A particle in a wavy disc with the harmonics 1 and 6

A hard wall follows (0.6ρ cos t, ρ sin t), with ρ = 1 + 0.3 cos t − 0.05 cos 6t. Bound the lowest eigenvalue λ of the continuum −∇² inside.

Bounds, including those on the sums u and v, are rounded outwards (lower ones down, upper ones up). Percentages come from the printed bounds.

The area is 0.62775π, so Faber–Krahn gives λ ≥ 9.212. In polar coordinates, these two sums solve −∇²ψ = k²ψ exactly, for k = 3.18 and 3.36:

u = J₀(3.18r) + 0.77 J₁(3.18r) cos θ − 0.76 J₂(3.18r) cos 2θ − 0.19 J₃(3.18r) cos 3θ − 0.53 J₄(3.18r) cos 4θ + 0.33 J₅(3.18r) cos 5θ − 4.8 J₆(3.18r) cos 6θ
v = J₀(3.36r) + 0.95 J₁(3.36r) cos θ − 0.7 J₂(3.36r) cos 2θ − 0.24 J₃(3.36r) cos 3θ − 0.49 J₄(3.36r) cos 4θ + 0.3 J₅(3.36r) cos 5θ − 4 J₆(3.36r) cos 6θ

Along the part of the wall that symmetry doesn't repeat, with each term rounded to four decimals and left out if that gives zero:

t | r, θ | u on the wall | v on the wall
0° | 0.750, 0.0° | 0.0103 + 0.4030 − 0.3257 − 0.0371 − 0.0334 + 0.0052 − 0.0156 = 0.0067 | −0.0583 + 0.4675 − 0.3142 − 0.0529 − 0.0371 + 0.0061 − 0.0177 = −0.0066
15° | 0.819, 24.1° | −0.0984 + 0.3304 − 0.2330 − 0.0137 + 0.0049 − 0.0039 + 0.0206 = 0.0069 | −0.1644 + 0.3693 − 0.2215 − 0.0193 + 0.0054 − 0.0045 + 0.0232 = −0.0118
30° | 0.945, 43.9° | −0.2613 + 0.1874 − 0.0142 + 0.0391 + 0.0700 − 0.0110 + 0.0063 = 0.0163 | −0.3131 + 0.1861 − 0.0130 + 0.0541 + 0.0762 − 0.0126 + 0.0071 = −0.0152
45° | 1.000, 59.0° | −0.3145 + 0.1069 + 0.1732 + 0.0644 + 0.0463 + 0.0077 − 0.0739 = 0.0101 | −0.3565 + 0.0960 + 0.1560 + 0.0881 + 0.0499 + 0.0087 − 0.0820 = −0.0398
60° | 1.008, 70.9° | −0.3217 + 0.0653 + 0.2886 + 0.0550 − 0.0200 + 0.0186 − 0.0324 = 0.0534 | −0.3620 + 0.0574 + 0.2590 + 0.0751 − 0.0215 + 0.0211 − 0.0359 = −0.0068
75° | 1.054, 80.9° | −0.3553 + 0.0243 + 0.3421 + 0.0321 − 0.0775 + 0.0160 + 0.0565 = 0.0382 | −0.3856 + 0.0180 + 0.3012 + 0.0433 − 0.0830 + 0.0181 + 0.0623 = −0.0257
90° | 1.050, 90.0° | −0.3526 + 0.3611 − 0.0954 + 0.0959 = 0.0090 | −0.3838 + 0.3185 − 0.1023 + 0.1059 = −0.0617
105° | 0.902, 99.1° | −0.2127 − 0.0472 + 0.3477 − 0.0250 − 0.0491 − 0.0084 + 0.0248 = 0.0301 | −0.2707 − 0.0493 + 0.3233 − 0.0348 − 0.0537 − 0.0097 + 0.0278 = −0.0671
120° | 0.733, 109.1° | 0.0386 − 0.1346 + 0.2505 − 0.0297 − 0.0072 − 0.0047 − 0.0057 = 0.1072 | −0.0301 − 0.1573 + 0.2424 − 0.0424 − 0.0081 − 0.0055 − 0.0065 = −0.0075
135° | 0.650, 121.0° | 0.1860 − 0.2264 + 0.1314 − 0.0265 + 0.0113 − 0.0011 − 0.0069 = 0.0678 | 0.1199 − 0.2729 + 0.1290 − 0.0382 + 0.0127 − 0.0013 − 0.0079 = −0.0587
150° | 0.570, 136.1° | 0.3330 − 0.3227 − 0.0090 − 0.0127 + 0.0126 + 0.0011 + 0.0004 = 0.0027 | 0.2733 − 0.3976 − 0.0090 − 0.0185 + 0.0142 + 0.0013 + 0.0004 = −0.1359
165° | 0.451, 155.9° | 0.5486 − 0.3851 − 0.1094 + 0.0031 + 0.0006 + 0.0002 + 0.0007 = 0.0587 | 0.5036 − 0.4857 − 0.1101 + 0.0046 + 0.0007 + 0.0003 + 0.0008 = −0.0858
180° | 0.390, 180.0° | 0.6509 − 0.3914 − 0.1283 + 0.0069 − 0.0030 − 0.0002 − 0.0004 = 0.1345 | 0.6146 − 0.4981 − 0.1299 + 0.0101 − 0.0035 − 0.0003 − 0.0004 = −0.0075

A fine grid with a bound on the second derivative proves u ≥ 0.0015 and v ≤ −0.0061 on the whole wall. As v(0) = 1, a nodal domain of v lies inside, so λ ≤ 3.36² = 11.2896. If u were negative somewhere inside, that nodal domain would have the level 3.18², and so by Faber–Krahn an area of at least 0.5718π. For r ≤ 0.25, |Jₘ(x)| ≤ (x/2)ᵐ/m! gives u ≥ J₀(0.795) − 0.369 > 0. The remaining area 0.56525π is too small. So u is positive, and by Barta λ ≥ 3.18² = 10.1124. Linear programs for the coefficients, which must leave a margin for the gaps in the grid, give:

highest order | lower | upper | gap/upper | time
0 | 5.06 | none found | – | 0.1 s
1 | 5.2 | 16.4 | 68% | 0.2 s
2 | 9.3 | 12.4 | 25% | 0.2 s
4 | 9.7 | 11.5 | 16% | 0.4 s
7 | 10.30 | 11.11 | 7.3% | 0.7 s
11 | 10.61 | 10.80 | 1.8% | 0.8 s
17 | 10.62 | 10.80 | 1.7% | 1.2 s

The best lower bound, 10.62, beats Faber–Krahn by 15%.